Ground state of 13 particles with the Yukawa repulsion exp(−r)/r on a cone

13 identical classical particles lie on the cone z = 0.5ρ, ρ ≤ 1 (ρ is the distance from the z axis). Each of the 78 pairs adds v = exp(−r)/r, with r the straight-line distance. Enclose the lowest energy E₀ over all configurations.

Bounds, including the cost of any other n, are rounded outwards (lower ones down, upper ones up). Gaps come from the printed bounds.

The tangent in r² at r = 1.47 gives v ≥ 0.34958 − 0.089393r² (rounded outwards). All points lie in a ball of squared radius 1, so Σ_pairs r² ≤ 169, and E₀ ≥ 12.1. A regular 13-gon at ρ = 1 has the distances 0.479, 0.929, 1.326, 1.646, 1.87, 1.985. Unrounded, they give v = 1.2946, 0.42474, 0.20017, 0.11715, 0.082415, 0.069166, so E₀ ≤ 28.45.

The best of 600 numerical descents (point group C12v), with its particles grouped by place on the meridian, and with distances and energies from the unrounded positions:
particles | ρ | z | azimuths φ (°) | nearest r | Σv within
1 | 0 | 0 | – | 1.118 | 0
12 | 1 | 0.5 | 0 30 60 90 120 150 180 210 240 270 300 330 | 0.518 | 22.8241
Pairs between rows add 3.5089. The total, verified and rounded up, gives E₀ ≤ 26.3330.

Let K(x, x′) = Σ_m K_m(s, s′) cos m(φ − φ′), s being the place on the meridian. If each K_m is a positive semidefinite form in a few functions of s, then Σ_ij K, with i = j included, is a sum of squares. Subtracting it and sharing the one-body terms among the pairs gives E₀ ≥ 78 min [v − 2K(x, x′) + W(x) + W(x′)] with W = −K(x, x)/12. With functions adapted to the trial configuration above, a semidefinite program picks K at sampled positions, and the minimum is then bounded rigorously on small cells that cover all positions. Its dual, the relaxed optimum, is a pair distribution that no configuration need have. The table gives its (uncertified) particle count and mean z in zones cut midway between the rows above. Gaps are relative to 13a|v′(a)| = 22.7, with a = 0.518 the median nearest distance.
functions for m = 0, 1, … | relaxed optimum | lower bound | gap | seconds
3 1 1 1 | 1 at 0.04, 12 at 0.5 | 21.13 | 23% | 4.7
4 2 1 1 1 1 | 1.05 at 0.01, 11.95 at 0.5 | 24.50 | 8.1% | 4.5
5 3 3 2 2 1 1 1 1 | 1.01 at ≈0, 11.99 at 0.5 | 26.151 | 0.80% | 5.2
7 5 4 4 3 3 2 2 2 1 1 1 1 | 1.26 at 0.05, 11.74 at 0.5 | 26.3232 | 0.043% | 10
9 7 7 6 5 5 4 4 3 3 3 2 2 2 1 1 1 1 | 1.19 at 0.04, 11.81 at 0.5 | 26.3258 | 0.032% | 8.7

A harmonic costs nothing on a thin ring where its own sum vanishes. On the trial's largest row, the unrounded angles give Σ_ij cos m(φ − φ′) = 0, 0, 0, 0, 0, 0, 0, 0, 0, 0, 0, 144, 0, 0 for m = 1 to 14. Of the best kernel's gap of 0.0072 (with shares from unrounded values), 17% is the trial's Σ_ij K, led by m = 0 (17%). Passing from sampled positions to whole cells loses 68%, and the rest is pairs above the minimum.

The number n of particles with z < 0.25 is 1 in the trial and 1.19 in the best kernel's relaxed optimum. Once n is fixed, pairs with two, one or no particles there can have separate minima. For n = 1 a new kernel gives 12 × 0.3310819 + 66 × 0.3387421 ≥ 26.3299. One more kernel is made for n = 0 and one for n = 2 to 13 together (24 s in all), and each n takes the best bound from any kernel, the earlier ones included:
n | E, at least
0 | 27.0652
1 | 26.3299
2 | 26.3652
3 | 26.6073
4 to 13 | 26.8646
Every ground state thus has n = 1, and any other n costs at least 0.032 more. In all, 26.3299 ≤ E₀ ≤ 26.3330, a gap of 0.014% against the tangent's 63%.